Weighted clusters for the spin-1/2 XXZ model on the spinel lattice, J = (1, 1), Δ = −0.25

Spins 1/2 sit on the infinite spinel lattice (a pyrochlore lattice coupled to a diamond lattice's sites). Its 3D cell has six sites (A1 to A4, B1, B2), and A2(0,0,1) is A2 shifted by (0,0,1) cells. Each cell's 36 bonds form two symmetry classes:
class 1, J₁ = 1: A1–A2, A1–A2(0,0,1), A1–A3, A1–A3(−1,0,0), A1–A4, A1–A4(0,−1,0), A2–A3, A2–A3(−1,0,−1), A2–A4, A2–A4(0,−1,−1), A3–A4, A3–A4(1,−1,0) (between octahedral sites, making a connected net)
class 2, J₂ = 1: A1–B1(−1,0,0), A1–B1(0,−1,0), A1–B1(0,0,1), A1–B2, A1–B2(−1,1,0), A1–B2(−1,0,−1), A2–B1, A2–B1(−1,0,0), A2–B1(0,−1,0), A2–B2(0,0,−1), A2–B2(−1,0,−1), A2–B2(−1,1,−1), A3–B1, A3–B1(0,−1,0), A3–B1(0,0,1), A3–B2, A3–B2(0,1,0), A3–B2(0,0,−1), A4–B1, A4–B1(−1,0,0), A4–B1(0,0,1), A4–B2(0,1,0), A4–B2(−1,1,0), A4–B2(−1,1,−1) (between octahedral and tetrahedral sites, making a connected net)
H = Σ J (SˣᵢSˣⱼ + SʸᵢSʸⱼ + Δ SᶻᵢSᶻⱼ) counts each bond once, with Δ = −0.25 and ħ = 1. Bound the ground-state energy per site, e.

Bounds are rounded outwards (lower ones down, upper ones up), and a tiny safety margin can shift even round values. Unless stated otherwise, gaps and percentages come from the printed numbers.

Let t₁, t₂ be the means of ⟨SˣSˣ + SʸSʸ⟩ over each class and z₁, z₂ those of ⟨SᶻSᶻ⟩ over each class. Then e = 2t₁ + 4t₂ − 0.5 z₁ − z₂. One bond splits by its total Sᶻ, with levels −0.4375, 0.5625, −0.0625. Term by term, e ≥ −6 × 0.4375 = −2.6250.

Any state bounds e from above. These repeat a unit along the given cell vectors, perhaps with commuting or disjoint gates on top, so that interval arithmetic can evaluate them on the infinite lattice.
optimized unit | repeated by | e ≤
24 unentangled spins | (1,0,0) (1,−1,1) (0,2,2) | −0.5706
18 spins with 108 commuting gates exp(−iθSᶻSᶻ), one a bond, in local axes | (1,0,0) (1,−1,1) (0,1,2) | −0.5993
one 16-site and one 8-site cluster | (1,0,0) (1,−1,1) (0,2,2) | −0.5871
one 16-site and one 8-site cluster joined by six 4-site gates | (1,0,0) (1,−1,1) (0,2,2) | −0.5941

For Anderson's cluster bound, spread one cell's total couplings, 12 for t₁, 24 for t₂, −3 for z₁ and −6 for z₂, over the matching terms in a cluster, to make an operator W. Averaged over its symmetry copies, ⟨W⟩ = 6e in the ground state, so e ≥ λ/6 for its lowest eigenvalue λ. The weights can be tuned, and other terms added with weights that cancel over equivalent places, since neither changes that average. These are six of 50 clusters tried with tuned weights, each the best trade-off of bound and simplicity in its size range, except III, picked as a weaker contrast:
I, B1 with four of its twelve neighbours: B1, A1(1,0,0), A2(1,0,0), A4(1,0,0), A3
II, a tetrahedron with three of its 25 neighbours: A1, A2, A4, B1(−1,0,0), A3(−1,0,0), A3(−1,1,0), A3(−1,0,−1)
III, a class-1 tetrahedron with four of its 22 neighbours: A1, A2, A3, A4, B1, B1(−1,0,0), B1(0,−1,0), B1(0,0,1)
IV, a triangle with six of its 23 neighbours: A1, A4, B1(−1,0,0), A2, B2(−1,1,0), A3(−1,0,0), A3(−1,1,0), A2(0,0,1), A2(0,1,1)
V, a class-2 square with eight of its 28 neighbours: A1, B2, A1(1,−1,0), B1(0,−1,0), A3, A3(0,−1,0), A4(0,−1,0), A4(1,−1,0), A2, A2(0,0,1), A2(1,−1,0), A2(1,−1,1)
VI, a tetrahedron with nine of its 25 neighbours and one further site: A1, A2, A4, B1(−1,0,0), A2(−1,0,0), A4(−1,0,0), A1(−1,1,0), A1(−1,0,−1), A2(−1,1,0), A4(−1,0,−1), B2(−2,1,−1), A3(−1,0,0), A3(−1,1,0), A3(−1,0,−1)

The table has certified lower bounds on e, with the number of free weights in brackets. The gap is from a row's best bound to the best trial state's energy, relative to that energy's magnitude, 0.5993.
cluster | sites | bonds by class | equal weights | tuned weights | added pair terms | added four-site terms | gap | seconds
I | 5 | 4+4 | −0.9701 | −0.7934 (8) | none free | −0.7845 (11) | 31% | <0.1
II | 7 | 6+6 | −0.8558 | −0.7441 (4) | none free | none free | 24% | 0.2
III | 8 | 6+12 | −0.7470 | none free | none free | none free | 25% | 0.2
IV | 9 | 9+11 | −0.8092 | −0.7030 (18) | −0.7017 (26) | not run | 17% | 0.7
V | 12 | 14+16 | −0.7201 | −0.6820 (12) | −0.6802 (24) | not run | 13% | 3
VI | 14 | 18+18 | −0.8073 | −0.6627 (14) | −0.6627 (26) | not run | 11% | 16
On VI, tuned weights close 70% of the gap from −0.8073 and added pair terms none. The 7 sites of II beat the 8 of III by 0.0029.

Number the sites of V from 1 to 12. Each row's terms share its weight evenly.
for | terms | equal weight | mean in a ground state of that W | tuned weight
t₁ | 1–5, 1–7, 3–6, 3–8 | 24/7 | −0.140 | 3.85
t₁ | 1–9, 1–10, 3–11, 3–12 | 24/7 | −0.328 | 3.65
t₁ | 5–8, 6–7 | 12/7 | 0.209 | 1.11
t₁ | 5–9, 6–12, 7–10, 8–11 | 24/7 | 0.155 | 3.39
t₂ | 1–2, 1–4, 2–3, 3–4 | 6 | 0.095 | 7.55
t₂ | 2–5, 2–8, 4–6, 4–7 | 6 | −0.280 | 2.96
t₂ | 2–6, 2–7, 4–5, 4–8 | 6 | −0.273 | 6.79
t₂ | 2–10, 2–12, 4–9, 4–11 | 6 | −0.189 | 6.7
z₁ | 1–5, 1–7, 3–6, 3–8 | −6/7 | −0.022 | −0.99
z₁ | 1–9, 1–10, 3–11, 3–12 | −6/7 | −0.129 | −1.3
z₁ | 5–8, 6–7 | −3/7 | 0.009 | 0.29
z₁ | 5–9, 6–12, 7–10, 8–11 | −6/7 | 0.033 | −1
z₂ | 1–2, 1–4, 2–3, 3–4 | −1.5 | 0.020 | −3.12
z₂ | 2–5, 2–8, 4–6, 4–7 | −1.5 | −0.052 | 1.21
z₂ | 2–6, 2–7, 4–5, 4–8 | −1.5 | −0.049 | −1.83
z₂ | 2–10, 2–12, 4–9, 4–11 | −1.5 | −0.035 | −2.26
Equal weights let t₂ be −0.280 on 2–5 but 0.095 on the equivalent 1–2. Tuning gives these two terms the weights 0.74 and 1.9, and both means become −0.141 in a mixture of the tuned W's lowest states. For total Sᶻ = 0, 1, 2, 3, 4, W's lowest levels are −4.0922, −4.0919, −4.0906, −3.9929, −3.8662, and no other sector goes below the least of them. With these rounded weights, interval Cholesky factorization proves W ≥ −4.0922, so e ≥ −0.6821. The table's −0.6820 comes from a separate certificate, with the weights tuned to seven decimals.

That optimum still tells apart operators that the lattice makes equivalent. Added terms equalize the sets (a), (b) and (c) in turn, each the best of up to four tried, using seven of the twelve further free weights.
set | added terms | mean just before its turn | weight
(a) | SˣSˣ + SʸSʸ on 1–3 | 0.064 | −0.027
(a) | SˣSˣ + SʸSʸ on 5–6, 7–8 | −0.038 | −0.049
(a) | SˣSˣ + SʸSʸ on 9–11, 10–12 | 0.086 | 0.076
(b) | Sᶻ₁Sᶻ₆, Sᶻ₁Sᶻ₈, Sᶻ₃Sᶻ₅, Sᶻ₃Sᶻ₇ | −0.009 | 0.467
(b) | Sᶻ₅Sᶻ₇, Sᶻ₆Sᶻ₈ | −0.020 | −0.098
(b) | Sᶻ₇Sᶻ₉, Sᶻ₅Sᶻ₁₀, Sᶻ₆Sᶻ₁₁, Sᶻ₈Sᶻ₁₂ | −0.019 | −0.091
(b) | Sᶻ₈Sᶻ₉, Sᶻ₆Sᶻ₁₀, Sᶻ₅Sᶻ₁₁, Sᶻ₇Sᶻ₁₂ | −0.035 | −0.278
(c) | Sᶻ₁Sᶻ₃ | −0.011 | −0.004
(c) | Sᶻ₅Sᶻ₆, Sᶻ₇Sᶻ₈ | −0.008 | 0.098
(c) | Sᶻ₉Sᶻ₁₁, Sᶻ₁₀Sᶻ₁₂ | −0.035 | −0.094
The 16 earlier weights are now 3.982, 3.442, 1.242, 3.334, 7.328, 3.15, 6.87, 6.652, −1.017, −1.039, 0.017, −0.961, −2.628, 1.045, −1.993, −2.424. With this rounding, W ≥ −4.0824, so e ≥ −0.6804, a gain of 0.0017. With unrounded weights, the three steps bring 44%, 41% and 15% of the gain. The table's −0.6802 comes from a separate certificate, with all 24 free weights tuned to seven decimals.

The best lower bound is the table's entry for VI with tuned weights, whose certificate isn't printed. So −0.6627 ≤ e ≤ −0.5993, which is 0.0287 to 0.0921 below the unentangled state's −0.5706.
uncertified mean | optimum of cluster VI | best trial state | difference × coefficient in e
t₁ | −0.0708 | 0.0809 | 0.3034
t₂ | −0.1385 | −0.1901 | −0.2064
z₁ | −0.0257 | 0.0234 | −0.0246
z₂ | −0.0200 | −0.0108 | −0.0092
The last column adds up to 0.0632, which differs from cluster VI's gap of 0.0634 owing to rounding.

Retuning cluster V, without added terms, at other values of Δ gives these bounds, beside its uncertified means:
Δ | e ≥ | t₁ | t₂ | z₁ | z₂
−0.85 | −1.2751 | 0.00 | 0.00 | 0.25 | 0.25
−0.65 | −0.9751 | 0.00 | 0.00 | 0.25 | 0.25
−0.45 | −0.7086 | 0.05 | −0.11 | 0.20 | 0.11
−0.05 | −0.7240 | −0.10 | −0.13 | −0.05 | −0.03
0.15 | −0.7736 | −0.10 | −0.13 | −0.06 | −0.03
0.55 | −0.8820 | −0.10 | −0.13 | −0.06 | −0.04
Used as a trial state at another Δ, the original ground state has energy e + (2z₁ + 4z₂)(Δ + 0.25), which can't be below that row's bound. Since e ≤ −0.5993, Δ = 0.55 gives 2z₁ + 4z₂ ≥ (−0.8820 + 0.5993)/0.8 ≥ −0.354 and Δ = −0.45 gives 2z₁ + 4z₂ ≤ (−0.7086 + 0.5993)/(−0.2) ≤ 0.547.